Gap of an XYZ ferromagnet at its factorizing field on the star lattice 3.12.12

Spins ½ sit on the star lattice 3.12.12 (each site has 2 triangle bonds and 1 linking bond). H sums a term h over the bonds: P + 3Q on triangle bonds and (1/2)P + (1/2)Q on linking bonds, where P projects on 3|↑↑⟩ − 4|↓↓⟩ and Q on the singlet. Bound the least nonzero level Δ in the limit of large tori.

All bounds are rounded outwards (lower ones down, upper ones up). The percentage width comes from the printed bounds.

In Pauli matrices, h = 1 − (99/100)XX′ − (51/100)YY′ − (1/2)ZZ′ − (7/100)(Z + Z′) on triangle bonds and h = 1/4 − (49/200)XX′ − (1/200)YY′ − (7/200)(Z + Z′) on linking bonds. The two uniform products of |↑⟩ ± (√3/2)|↓⟩ have zero energy, and overlap by 1/7 per site.

Upper bounds. Call one ground state's spin 0 and the orthogonal spin 1. Then h on triangle bonds gives 01 the energy 99/50 and 11 the energy 1/25, with amplitude −51/50 for 01 ↔ 10 and −2√3/25 for 01 ↔ 11; h on linking bonds gives 01 the energy 49/100 and 11 the energy 1/50, with amplitude −1/100 for 01 ↔ 10 and −√3/25 for 01 ↔ 11. Waves of a few flips become orthogonal to both ground states on large tori. One flip spread evenly over all sites costs 2 × 24/25 + 1 × 12/25 = 12/5. The normalized uniform waves of one flip, two on triangle bonds and two on linking bonds have the matrix [[12/5,−4√3/25,−√6/25], [−4√3/25,147/50,0], [−√6/25,0,397/50]], whose lowest level gives Δ ≤ 2.29. Bloch waves of all configurations within 1, 2 moves of one flip (15, 41 per cell, 0.06 s) give 2.29, 1.43, and 0.8% of the best one's weight is on single flips. Allowing up to 5 moves gains nothing in the first 3 digits.

Lower bounds come from H² ≥ γH. In H², products of disjoint bonds are ≥ 0, and adjacent ones obey {h,h′} ≥ −c(h + h′), with c set by the worse parity sector of three spins:
linking then triangle, on ↓↑↑, ↑↓↑, ↑↑↓, ↓↓↓: h + h′ = [[61,−25,0,−48], [−25,175,−150,0], [0,−150,168,−24], [−48,0,−24,96]]/100, {h,h′} = [[900,−2325,2451,−1368], [−2325,3750,−3225,2400], [2451,−3225,2700,−2568], [−1368,2400,−2568,2048]]/5000, c = 0.1817 ≤ 0.182
triangle then triangle, on ↓↑↑, ↑↓↑, ↑↑↓, ↓↓↓: h + h′ = [[93,−75,0,−24], [−75,150,−75,0], [0,−75,93,−24], [−24,0,−24,64]]/50, {h,h′} = [[2700,−6975,6201,−2568], [−6975,11250,−6975,3600], [6201,−6975,2700,−2568], [−2568,3600,−2568,2048]]/2500, c = 0.7529 ≤ 0.753
Also h ≤ h² ≤ 3h on triangle bonds and h² = (1/2)h on linking bonds. So the weakest bonds, the triangle ones, are left with γ = 1 − 2 × 0.753 − 2 × 0.182 ≈ −0.87, which proves nothing.

Knabe's argument squares the star of bonds at each site, which counts each adjacent pair once and each h² twice. The star of 3 has gap ≥ 0.487. Then the weakest bonds, the triangle ones, are left with γ = 0.487 + 0.487 − 3 ≈ −2.0, which proves nothing.
The triangles of bonds have gap 43/25. Square each instead, correct the count of h², and pay c for the adjacent pairs left over. Then the weakest bonds, the linking ones, are left with γ = 1/2 − 4 × 0.182 ≈ −0.23, which proves nothing.

A semidefinite program instead splits H² − γH, sharing out its nearby products and each P and Q among clusters so that every cluster's operator is ≥ 0:
clusters added | shapes so far | unknown weights | Δ ≥ | seconds
three connected sites | 2 | 6 | 0.443 | 0.03
a site with its neighbours and all their mutual bonds | 3 | 16 | 0.472 | 0.05
all connected sets of 4 | 5 | 28 | 0.472 | 0.08
all connected sets of 5 | 8 | 69 | 0.474 | 0.2
Without the products of disjoint bonds, the last row would give 0.470.

So 0.474 ≤ Δ ≤ 1.43, a width of 67% of the upper bound.